Classical Heisenberg spins on the pyrochlore lattice, with J₁, J₂, J₃ and J₃′

The infinite pyrochlore lattice has sites (0,0,0), (1,1,0), (1,0,1), (0,1,1), repeated with periods (2,2,0), (2,0,2) and (0,2,2), with metric R² = x² + y² + z². Each site has a classical unit vector S in three dimensions, and H = Σ J Sᵢ·Sⱼ, counting each pair once, with couplings labelled by symmetry class.

class | R² | example | pairs per site
1 | 2 | (0,0,0) to (1,1,0) | 3
2 | 6 | (0,0,0) to (2,−1,1) | 6
3 | 8 | (0,0,0) to (−2,2,0), no site at its midpoint | 3
3′ | 8 | (0,0,0) to (2,2,0), a site at its midpoint | 3

Bound the ground-state energy per site, E₀, for (J₁, J₂, J₃, J₃′) = (5, 1, 1, 1), (−5, 1, 1, 1), (−8, 4, 5, −1) and (−6, 2, 1, 2).

Decimal bounds are rounded outwards (lower ones down, upper ones up). Gaps come from the printed bounds.

The Luttinger–Tisza method relaxes |S| = 1 on every site to ⟨|S|²⟩ = 1 on average. The energy is then a quadratic form in Fourier modes, so E₀ ≥ min λ(k), where λ is the lowest eigenvalue of Λ = ½ Σ J e^(ik·r), summed over the separations r from one sublattice to another. Here k·r = ux + vy + wz, and the sublattices are those of (0,0,0), (0,1,1), (1,0,1) and (1,1,0). The nonzero upper entries are
Λ₁₁ = J₃(cos(2u−2w) + cos(2u−2v) + cos(2v−2w)) + J₃′(cos(2u+2v) + cos(2u+2w) + cos(2v+2w))
Λ₁₂ = J₁ cos(v+w) + J₂(cos(2u+v−w) + cos(2u−v+w))
Λ₁₃ = J₁ cos(u+w) + J₂(cos(u+2v−w) + cos(u−2v−w))
Λ₁₄ = J₁ cos(u+v) + J₂(cos(u−v+2w) + cos(u−v−2w))
Λ₂₂ = J₃(cos(2u+2v) + cos(2u+2w) + cos(2v−2w)) + J₃′(cos(2u−2w) + cos(2u−2v) + cos(2v+2w))
Λ₂₃ = J₁ cos(u−v) + J₂(cos(u+v+2w) + cos(u+v−2w))
Λ₂₄ = J₁ cos(u−w) + J₂(cos(u+2v+w) + cos(u−2v+w))
Λ₃₃ = J₃(cos(2u+2v) + cos(2u−2w) + cos(2v+2w)) + J₃′(cos(2u+2w) + cos(2u−2v) + cos(2v−2w))
Λ₃₄ = J₁ cos(v−w) + J₂(cos(2u+v+w) + cos(2u−v−w))
Λ₄₄ = J₃(cos(2u+2w) + cos(2u−2v) + cos(2v+2w)) + J₃′(cos(2u+2v) + cos(2u−2w) + cos(2v−2w))

Symmetric points of the zone, with some exact eigenvalues, are:
k₁ = (0°, 0°, 0°): 3J₃ + 3J₃′ − J₁ − 2J₂ (×3), 3J₁ + 6J₂ + 3J₃ + 3J₃′
k₂ = (90°, 0°, 0°): J₁ − 2J₂ − J₃ − J₃′ (×2), 2J₂ − J₁ − J₃ − J₃′ (×2)
k₃ = (90°, 45°, 0°): J₁ − 2J₂ − J₃ − J₃′ (×2), 2J₂ − J₁ − J₃ − J₃′ (×2)
k₄ = (45°, 45°, 45°): 3J₃ − 3J₃′, J₃′ − J₁ − J₃ (×2), 2J₁ − J₃ + J₃′

For (5, 1, 1, 1), in terms of each class's mean C = ⟨Sᵢ·Sⱼ⟩, the energy per site is E = 15C₁ + 6C₂ + 3C₃ + 3C₃′ ≥ −27. A squared sum of the spins a, b, c, … of a cluster is never negative, and averaging it over the cluster's symmetry images constrains these means. Brackets give the classes of its pairs. Elaborate squares can do better than simple ones, but are listed only where they match the best bound from λ.
On the regular tetrahedron a (0,0,0), b (1,1,0), c (1,0,1), d (0,1,1) [all pairs in class 1], ⟨|a + b + c + d|²⟩ = 4 + 12C₁, so L₁ = 1 + 3C₁ ≥ 0.
On the 7-site cluster a (0,0,0), b (1,1,0), c (2,2,0), d (1,0,1), e (0,1,1), f (2,0,2), g (0,2,2) [ab, ad, ae, bc, bd, be, de, df, eg in class 1; bf, bg, cd, ce, dg, ef in 2; cf, cg, fg in 3; ac, af, ag in 3′], L₂ = ⟨|a + b + c + d + e + f + g|²⟩ = 7 + 18C₁ + 12C₂ + 6C₃ + 6C₃′ ≥ 0. So E + 11/2 = 2L₁ + (1/2)L₂ ≥ 0.
In floating point, λ = −1, −5, −5, −5 at the symmetric points. The least found is −11/2, at k = (60°, 60°, 0°). The eigenvector there would need |S|² = (0, 2, 2, 0) on the sublattices.
Coplanar spins at azimuth k·r + φ on the site at r (one φ for each sublattice), with k = (0°, 90°, 0°), φ = (0°, 180°, 180°, 0°), all at polar angle 90° (as whenever none is given), have C = (−1/3, 1/3, −1/3, −1/3) and E = −5. So −11/2 ≤ E₀ ≤ −5. Relative to the size of the upper bound, the gaps were 440% (bonds) and 10% (squares). The lower bound used only ⟨|S|²⟩ = 1, so it holds for every mode. The uniform mode has eigenvalue 27, so at magnetization M, E ≥ −11/2 + (65/2)M², and a field h ≥ 65, which adds −hM, saturates the spins.

For (−5, 1, 1, 1), E = −15C₁ + 6C₂ + 3C₃ + 3C₃′ ≥ −27.
On a (2,1,−1), b (0,0,0), c (1,1,0), d (2,2,0), e (1,0,1) [ac, ad, bc, be, cd, ce in 1; ab, ae, de in 2; bd in 3′], ⟨|a + b − 2c + d + e|²⟩ = 8 − 12C₁ + 6C₂ + 2C₃′, so L₃ = 4 − 6C₁ + 3C₂ + C₃′ ≥ 0.
On (0,0,0), (−2,2,0), (−2,0,2) [all pairs in class 3], ⟨|a + b + c|²⟩ = 3 + 6C₃, so L₄ = 1 + 2C₃ ≥ 0.
On the rectangle a (−2,1,−1), b (0,0,0), c (−2,2,0), d (0,1,1) [ac, bd in 1; ab, cd in 2; ad, bc in 3], ⟨|b + c − a − d|²⟩ = 4 − 4C₁ − 4C₂ + 4C₃, so L₅ = 1 − C₁ − C₂ + C₃ ≥ 0.
On the regular tetrahedron a (0,0,0), b (2,2,0), c (2,0,2), d (0,2,2) [bc, bd, cd in 3; ab, ac, ad in 3′], ⟨|a + b + c + d|²⟩ = 4 + 6C₃ + 6C₃′, so L₆ = 2 + 3C₃ + 3C₃′ ≥ 0. So E + 103/9 = (7/3)L₃ + (2/3)L₄ + L₅ + (2/9)L₆ ≥ 0.
Here λ = −3, −9, −9, −10 at the symmetric points. The least found is −10.2932, at k = (59.2°, 59.2°, 15.8°). A grid of N steps along each reciprocal period misses at most B(2π/N)²/8, where B sums bounds on Λ's second derivatives in those phases. With B = 99/4, the grids N = 8, 64, 8192 (refined only where needed, in interval arithmetic) have the least λ = −10.2770, −10.2926, −10.2932, and so prove E₀ ≥ −12.2, −10.323, −10.2933, in 20 s. The eigenvector there would need |S|² = (0.007, 1.494, 1.494, 1.005) on the sublattices.
Coplanar spins with k = (90°, 90°, 14.5°), φ = (0°, 180°, 180°, 180°) have C = (0.50025, −0.12462, −0.24975, −0.24975) and E ≤ −9.7499. Noncoplanar spins, optimized in the 32-site cell with periods (4,4,0), (4,0,4), (0,4,4) (directions not listed), have C = (0.65825, 0, −0.33333, 0.33333) and E ≤ −9.8737. So −10.2933 ≤ E₀ ≤ −9.8737. The gaps were 173% (bonds), 16% (squares) and 4.2% (Luttinger–Tisza).

For (−8, 4, 5, −1), E = −24C₁ + 24C₂ + 15C₃ − 3C₃′ ≥ −66.
On the regular hexagon a (1,1,0), b (2,2,0), c (1,0,1), d (3,2,1), e (2,0,2), f (3,1,2) [ab, ac, bd, ce, df, ef in 1; ad, ae, bc, bf, cf, de in 2; af, be, cd in 3], ⟨|a − b − c + d + e − f|²⟩ = 6 − 12C₁ + 12C₂ − 6C₃, so L₇ = 1 − 2C₁ + 2C₂ − C₃ ≥ 0.
On the sites of L₆, ⟨|b + c + d − a|²⟩ = 4 + 6C₃ − 6C₃′, so L₈ = 2 + 3C₃ − 3C₃′ ≥ 0. So E + 26 = 12L₄ + 12L₇ + L₈ ≥ 0.
Here λ = 12, −20, −20, −22 at the symmetric points. The least found is −23.5586, at k = (63.2°, 63.2°, 0°). With B = 69, the grids N = 8, 64, 8192 have the least λ = −23.3217, −23.5532, −23.5586, and so prove E₀ ≥ −28.7, −23.637, −23.5587, in 3 s. The eigenvector there would need |S|² = (0.18, 1.82, 1.82, 0.18) on the sublattices.
Coplanar spins with k = (180°, 0°, −90°), φ = (0°, 0°, 180°, 180°) have C = (1/3, −1/3, −1/3, −1/3) and E = −20. Noncoplanar spins, optimized in the 32-site cell with periods (4,4,0), (4,0,4), (0,4,4) (directions not listed), have C = (0.65825, 0, −0.33333, 0.33333) and E ≤ −21.7979. So −23.5587 ≤ E₀ ≤ −21.7979. The gaps were 203% (bonds), 19% (squares) and 8.1% (Luttinger–Tisza).

For (−6, 2, 1, 2), E = −18C₁ + 12C₂ + 3C₃ + 6C₃′ ≥ −39.
On a (0,0,0), b (1,1,0), c (2,2,0), d (2,0,2), e (0,2,2) [ab, bc in 1; bd, be in 2; cd, ce, de in 3; ac, ad, ae in 3′], ⟨|a − b + 2c + d + e|²⟩ = 8 − 6C₁ − 4C₂ + 10C₃ + 8C₃′, so L₉ = 4 − 3C₁ − 2C₂ + 5C₃ + 4C₃′ ≥ 0. So E + 143/10 = (3/2)L₄ + (2/5)L₆ + (36/5)L₇ + (6/5)L₉ ≥ 0.
Here λ = 3, −13, −13, −11 at the symmetric points. The least found is −13.5361, at k = (90°, 21.8°, 21.8°). With B = 81/2, the grids N = 8, 64, 8192 have the least λ = −13.5344, −13.5344, −13.5361, and so prove E₀ ≥ −16.7, −13.584, −13.5362, in 9 s. The eigenvector there would need |S|² = (0.22, 0.22, 1.78, 1.78) on the sublattices.
Coplanar spins with k = (84.3°, 0°, 0°), φ = (0°, 0°, 0°, 0°) have C = (0.399546, −0.260544, −0.320181, −0.320181) and E ≤ −13.1999. So −13.5362 ≤ E₀ ≤ −13.1999. The gaps were 195% (bonds), 8.3% (squares) and 2.5% (Luttinger–Tisza).